A one-dimensional cluster A₂BC with contact forces

The real line holds two bosons A of mass 2, one particle B of mass 4 and one particle C of mass 5. H = Σpᵢ²/2mᵢ + Σgᵢⱼδ(xᵢ − xⱼ) over six pairs (ħ = 1), where g(AA) = 2, g(AB) = −1, g(AC) = −1 and g(BC) = −3. Is A₂BC stable, and where is the bottom E of its spectrum?

Decimal bounds, including those on the margin of stability, are rounded outwards (lower ones down, upper ones up). Percentages come from the printed bounds.

A pair of reduced mass μ has the cusp exp(−κ|x|), with κ = −μg: κ(AA) = −2 × 1 = −2, κ(AB) = 1 × 4/3 = 4/3, κ(AC) = 1 × 10/7 = 10/7 and κ(BC) = 3 × 20/9 = 20/3. So AB is bound at −½ × 4/3 × 1 = −2/3, AC is bound at −½ × 10/7 × 1 = −5/7 and BC is bound at −½ × 20/3 × 3 = −10.

Hall–Post: the internal kinetic energy is the sum of the pairs' relative ones with weights (mᵢ + mⱼ)/13, and each weight divides that pair's energy. Dropping the AA repulsion leaves E ≥ −2 × (2/3)/(6/13) − 2 × (5/7)/(7/13) − 10/(9/13) = −2938/147 ≥ −19.9864.

Barta: E is at least the least Hψ/ψ of any positive ψ. The product ψ of the six cusps cancels every δ, and decays in each gap at the rate a = Σκ of the pairs spanning it. With vᵢ = −∂ᵢ ln ψ/mᵢ, the six orderings up to reflection have
ordering | a | v | Hψ/ψ = −Σ½mv² | probability, rounded to sum to 1
AABC | 16/21, 116/21, 200/21 | −8/21, −50/21, −1, 40/21 | −64/441 − 2500/441 − 2 − 4000/441 = −2482/147 | 0.0777
AACB | 16/21, 116/21, 28/3 | −8/21, −50/21, −16/21, 7/3 | −64/441 − 2500/441 − 640/441 − 98/9 = −8006/441 | 0.0792
ABAC | 16/21, 52/7, 200/21 | −8/21, −5/3, −22/21, 40/21 | −64/441 − 50/9 − 484/441 − 4000/441 = −6998/441 | 0.0577
ABCA | 16/21, 52/7, 16/21 | −8/21, −5/3, 4/3, 8/21 | −64/441 − 50/9 − 40/9 − 64/441 = −4538/441 | 0.7218
ACAB | 16/21, 52/7, 28/3 | −8/21, −4/3, −20/21, 7/3 | −64/441 − 40/9 − 400/441 − 98/9 = −7226/441 | 0.0589
BAAC | 28/3, 52/7, 200/21 | −7/3, 20/21, −22/21, 40/21 | −98/9 − 400/441 − 484/441 − 4000/441 = −9686/441 | 0.0047
The least value, in BAAC, proves E ≥ −9686/441 ≥ −21.9638. The probabilities go as 1/Πa, and averaging with their unrounded values gives E ≤ −12.1616.

The v need not be a gradient. Squaring ∂ᵢ + mᵢvᵢ proves E ≥ −max Σ½mv² whenever the separation speeds of two neighbours, before and after their exchange, add up to at least −2g: −4 for AA, 2 for AB, 2 for AC and 6 for BC. The optimum rounds to this, with v reversed and negated in mirror images.
ordering | v | Σ½mv²
AABC | 0, −1.8, −1.26, 1.73 | 13.89745
AACB | 0, −1.77, −0.94, 2.07 | 13.9117
ABAC | −0.86, −1.66, −0.2, 1.75 | 13.94705
ABCA | −1.41, −1.66, 1.34, 1.39 | 13.9204
ACAB | −0.83, −1.31, −0.14, 2.11 | 13.90295
BAAC | −1.82, 0.98, −1.02, 1.46 | 13.9546
In ABCA, for instance, AB has −0.25 + 2.25 = 2 with BACA, BC has 3 + 3 = 6 with ACBA and CA has 0.05 + 1.95 = 2 with ABAC. Hence E ≥ −13.9546.

For an upper bound, let the rate in a gap depend freely on the two groups that it separates: a = 1.8 for A–ABC, 8.9 for B–A₂C, 9.2 for C–A₂B, 5.2 for A₂–BC and 8.4 for AB–AC.
ordering | probability | v | Σ½mv² | contacts Σga
AABC | 0.1519 | −0.9, −1.7, −1, 1.84 | 14.16 | 3.6 − 5.2 − 27.6 = −29.2
AACB | 0.1571 | −0.9, −1.7, −0.74, 2.225 | 14.97 | 3.6 − 5.2 − 26.7 = −28.3
ABAC | 0.0941 | −0.9, −1.65, −0.4, 1.84 | 14.88 | −1.8 − 8.4 − 9.2 = −19.4
ABCA | 0.4807 | −0.9, −1.65, 1.32, 0.9 | 11.42 | −1.8 − 25.2 − 1.8 = −28.8
ACAB | 0.0972 | −0.9, −1.32, −0.25, 2.225 | 15.13 | −1.8 − 8.4 − 8.9 = −19.1
BAAC | 0.0190 | −2.225, 0.25, −0.4, 1.84 | 18.59 | −8.9 + 16.8 − 9.2 = −1.3
The unrounded entries give E ≤ −13.2146, and sums of 3, 8 and 24 such functions, with identical particles told apart and then symmetrized, give −13.3372, −13.3901 and −13.4117 (0.81 s).

Against E ≤ −13.4117, relative gaps are 49% for Hall–Post, 64% for Barta and 3.8% for the unrounded v, whose bound is −13.9147 (10 ms). Dropping the AA repulsion lowers that to −15.416. Uncertified, the optimum's multipliers (and the trial state) give probability 0.310 (0.421) to ABCA, 0.238 (0.183) to AACB and 0.227 (0.176) to AABC, the trial state's three likeliest orderings, while ⟨δ⟩ is 0.12 (0.57) for AA, 1.86 (1.85) for AB, 1.88 (1.88) for AC and 6.87 (6.84) for BC.

The same bound on the fragments gives thresholds of at least −12.6821 for A + ABC, −10 for A₂ + BC, −29/21 for AB + AC, at least −1.1195 for B + A₂C and at least −1.0718 for C + A₂B. So A₂BC is stable, by at least 0.7296, or about 5.4% of |E|.